Closed-form bounds for a 16-site piece of the square lattice in the Hubbard model

The sites, with one orbital each, lie on a square grid:

         1
 2   3   4   5
 6   7   8   9  10
            11  12  13  14
                    15  16

The 20 nearest-neighbour bonds are 2–3–4–5, 6–7–8–9–10, 11–12–13–14, 15–16, 1–4, 2–6, 3–7, 4–8, 5–9, 9–11, 10–12, 13–15 and 14–16. The Hamiltonian is H = −t Σ hᵢⱼ + U Σ nᵢ↑nᵢ↓, where hᵢⱼ = Σσ (c†ᵢσ cⱼσ + h.c.) hops along a bond. Here t = 1 and U = 8, so energies are in units of t.

We bracket E₀, the lowest energy of this finite lattice model with 16 electrons, from the bond graph and its spectrum. Working figures are rounded, while bounds come from interval arithmetic.

Bounds are rounded outwards (lower ones down, upper ones up), and working figures to the nearest. Gaps and percentages come from the printed bounds.

The graph is bipartite, with the nine sites 1, 3, 5, 6, 8, 10, 11, 13 and 16 on one sublattice and seven on the other, so by Lieb's theorem the ground state has spin 1. Its adjacency matrix A has four zero eigenvalues, and the others are ±x, where y = x² solves y⁶ − 20y⁵ + 145y⁴ − 469y³ + 666y² − 349y + 50 = 0. So x = 2.8067, 2.3183, 1.9405, 1.4478, 0.8122 and 0.4763. Dropping the repulsion gives E₀ ≥ −2Σx ≥ −19.604.

At half filling the repulsion equals 4Σ(nᵢ − 1)². Give each site all of its repulsion and half of each hop. Its d neighbours act as one orbital with hopping √d/2, so that star's lowest energy is 2 − √(4 + d). With one of degree 1, eight of degree 2, five of degree 3 and two of degree 4, E₀ ≥ −0.2361 − 8×0.4495 − 5×0.6458 − 2×0.8285 = −8.7181.

Langer and Mattis's bound splits H − 32 by spin, into two copies of Tσ + 2Σsᵢ(nᵢσ − ½), where Tσ is one spin's hopping and sᵢ = 2nᵢ,−σ − 1 = ±1 is conserved. With s the diagonal matrix of those signs, each is at least −½tr√(A² + 4 − 2(As + sA)). Changing sign on one sublattice reverses only the last term, so by concavity it can be dropped:
E₀ ≥ 32 − tr√(A² + 4) ≈ 32 − 2(3.4464 + 3.0618 + 2.7867 + 2.4690 + 2.1586 + 2.0559) − 4×2 = −7.9568, and the certified bound is E₀ ≥ −7.957.

For upper bounds, let the two spins fill the negative levels of −A with opposite staggered potentials ±Δ. At Δ = 3.7, with ω = √(x² + Δ²), each eigenvalue ±x contributes −x²/ω to the hopping energy and Δ/ω to the total staggered moment.

x | eigenvalues | ω | x²/ω | Δ/ω
2.8067 | 2 | 4.6441 | 1.6963 | 0.7967
2.3183 | 2 | 4.3663 | 1.2309 | 0.8474
1.9405 | 2 | 4.1780 | 0.9013 | 0.8856
1.4478 | 2 | 3.9732 | 0.5276 | 0.9312
0.8122 | 2 | 3.7881 | 0.1741 | 0.9767
0.4763 | 2 | 3.7305 | 0.0608 | 0.9918
0.0000 | 4 | 3.7000 | 0.0000 | 1.0000

The hopping energy is −9.1820, and the moment per site is m = 0.92868. Each site's double occupancy is (1 − mᵢ²)/4, and uneven moments only lower the total, so this spin-density wave's repulsion is at most 32(1 − m²) ≈ 4.4017, and E₀ ≤ −4.780. A self-consistent unrestricted determinant reaches −4.795, with |n↑ − n↓| = 0.97 (1), 0.94 (2, 5, 6, 10, 11, 14, 15, 16), 0.92 (3, 7, 8), 0.91 (12, 13) and 0.89 (4, 9) on the sites in brackets.

A product of singlets puts the two-electron ground state on 2–6, 4–5, 7–8, 9–11, 10–12, 13–15 and 14–16 (4 − √20 = −0.4721 each), and leaves one electron on each of sites 1 and 3. The other 13 bonds average to zero, so E₀ ≤ −3.304.

With the unrestricted determinant, −7.957 ≤ E₀ ≤ −4.795, a gap of 66% of that state's binding energy from separate sites. The ground state is also a trial state at any other U′, with energy E₀ + (U′ − 8)D, where D = Σ⟨nᵢ↑nᵢ↓⟩. Langer and Mattis's bound is −13.906 at U′ = 2.5 and −2.880 at U′ = 27, so (−2.880 + 4.795)/19 ≤ D ≤ (−4.795 + 13.906)/5.5. The mean double occupancy D/16 therefore lies between 0.006 and 0.104.